Bose–Bose mixture on the diamond lattice at filling 1/4 + 1/4

Each site of the infinite diamond lattice holds any number of bosons a and b, with n = n_a + n_b. A site has 4 neighbours.
H = −Σ_⟨ij⟩ K_ij + Σ u_i, with K_ij = a_i†a_j + ½b_i†b_j + h.c. and u = 5n_a(n_a − 1) + 10n_b(n_b − 1) + (15/2)n_a n_b.
Bound e, the lowest energy per site at mean density ⟨n_a⟩ = 1/4 and ⟨n_b⟩ = 1/4.

Bounds and percentage ranges are rounded outwards (lower ends down, upper ends up), and the tail's coefficients down. Gaps and other percentages come from the printed numbers.

Anderson's bound writes H as a sum of overlapping cluster Hamiltonians h, each at least its lowest level. A chemical potential handles the density: replacing u by v = u + 1.4n_a − 0.6n_b shifts e by 0.2. Each h conserves N = Σ n, so small N can be diagonalized (levels at or near the minimum are rounded down, to certified floors). For the tail of large N, h is bounded by a sum of one-site floors, since K_ij ≤ κ_i + κ_j with κ = n_a + ½n_b, and minimizing over the composition gives u ≥ (115/24)n² − 5n_a − 10n_b. Of the coefficients of n_a and n_b, the lower is used for n.
A bond has h = −K₁₂ + ¼(v₁ + v₂). On |a, b⟩, |ab, 0⟩ (symmetrized) it is [0.2, −3/2; −3/2, 2.075]. For N = 0…4 the lowest levels, with their (N_a, N_b), are 0, −0.6501 (1, 0), −0.631 (1, 1), 0.622 (2, 1), 2.832 (2, 2). For whole n the floor is (115/96)n² − 3.15n ≥ 3n − 7.66875 on each end, so h ≥ 3N − 15.3375, which is at least −0.3375 from N = 5 on. So e ≥ −0.2 + 2 × (−0.6501) ≥ −1.501.

For the star of bonds around a site, let h be 0.54u + 1.08n_a + 0.16n_b at the centre, plus the mean of 0.46u + 0.97n_a + 0.12n_b − 2K over its 4 neighbours. For N = 0…6 the lowest levels, with their (N_a, N_b), are 0, −0.423 (1, 0), −0.5845 (1, 1), −0.5848 (1, 2), −0.456 (1, 3), −0.108 (1, 4), 0.562 (2, 4), and none is below 1.420 from there to N = 12. For whole n the floor is 2.5875n² − 6.24n ≥ 1.4n − 5.0525 on the centre and (529/960)n² − 1.37n ≥ 1.4n − 3.3507 on each of 4 tips, so h ≥ 1.4N − 18.4553, which is at least −0.2553 from N = 13 on. The stars add up to H with u replaced by u + 2.05n_a + 0.28n_b, so e ≥ −0.5825 − 0.5848 ≥ −1.168.

Trial states bound e from above. The best Gutzwiller product of one-site states that was found has probabilities P(0), P(1), … ≈ 0.523, 0.455, 0.022, <0.001, … with |⟨a⟩| = 0.46 and |⟨b⟩| = 0.43. From its unrounded amplitudes, on-site energy 0.1973 and hopping −1.1972 give e ≤ −0.999. Products of clusters of 2 sites, holding 1/4 of the bonds, give −1.010. Those of 3 sites, holding 1/3 of the bonds, give −1.014.

In the table, a cluster's bonds first have equal weights within a class, each with its share of its ends. Then each u, n_a, n_b and bond gets its own weight. The chemical potential is optimized for every entry. Sectors up to the listed N are certified one by one, on symmetric states, which hold the lowest level by Perron–Frobenius. Gaps from the reweighted bounds to −1.014 are relative to T = 1.20, the size of the hopping energy in the cluster product.
clusters | sites | N ≤ | states in the largest sector | e ≥ (equal) | e ≥ (reweighted) | gap | seconds
bonds | 2 | 18 | 50 | −1.501 | −1.501 | 41% | 0.6
pairs of adjacent bonds | 3 | 8 | 117 | −1.266 | −1.266 | 21% | 0.4
stars | 5 | 13 | 3836 | −1.169 | −1.167 | 13% | 6

Once averaged over the lattice's symmetries, a state has the same ⟨n⟩, ⟨u⟩ and ⟨K⟩ throughout each class, and reweighting exploits that. The optimum of the equally weighted stars has these uncertified averages:
part | averages | its best share of the class's u or K
α: 1 site of degree 4 | ⟨n⟩ = 0.52, ⟨u⟩ = 0.175 | 0.54
β: 4 sites of degree 1 | ⟨n⟩ = 0.48, ⟨u⟩ = 0.133 | 0.46
4 bonds α–β | ⟨K⟩ = 0.66 | 1.00
After reweighting, ⟨u⟩ = 0.153 on sites and ⟨K⟩ = 0.66 on bonds. Leaving the weights of n or of u unoptimized gives −1.168 or −1.168. With all weights free, also making equivalent sites agree on every P(n) up to n = 4 adds nothing visible. At the reweighted optimum (−1.167) the 5-site cluster has N = 2 and 3 with weights 0.50 and 0.50, and P(n) ≈ 0.519, 0.462, 0.019, <0.001, … on a site of degree 4, against 0.522, 0.457, 0.021, <0.001, … in the cluster product. Thus −1.167 ≤ e ≤ −1.014, and the Gutzwiller bound is too high by 1.2% to 14% of T.

With the hopping scaled by s, using reweighted pairs of adjacent bonds:
s | e ≥ | Gutzwiller e ≤
1/4 | −0.289 | −0.204
1/2 | −0.597 | −0.442
3/4 | −0.924 | −0.709
5/4 | −1.616 | −1.306
3/2 | −1.971 | −1.625
2 | −2.694 | −2.286
As e is concave in s, the true hopping energy at s = 1 is at least (−2.694 + 1.014)/1 = −1.68 and at most (−1.014 + 0.289)/0.75 < −0.966.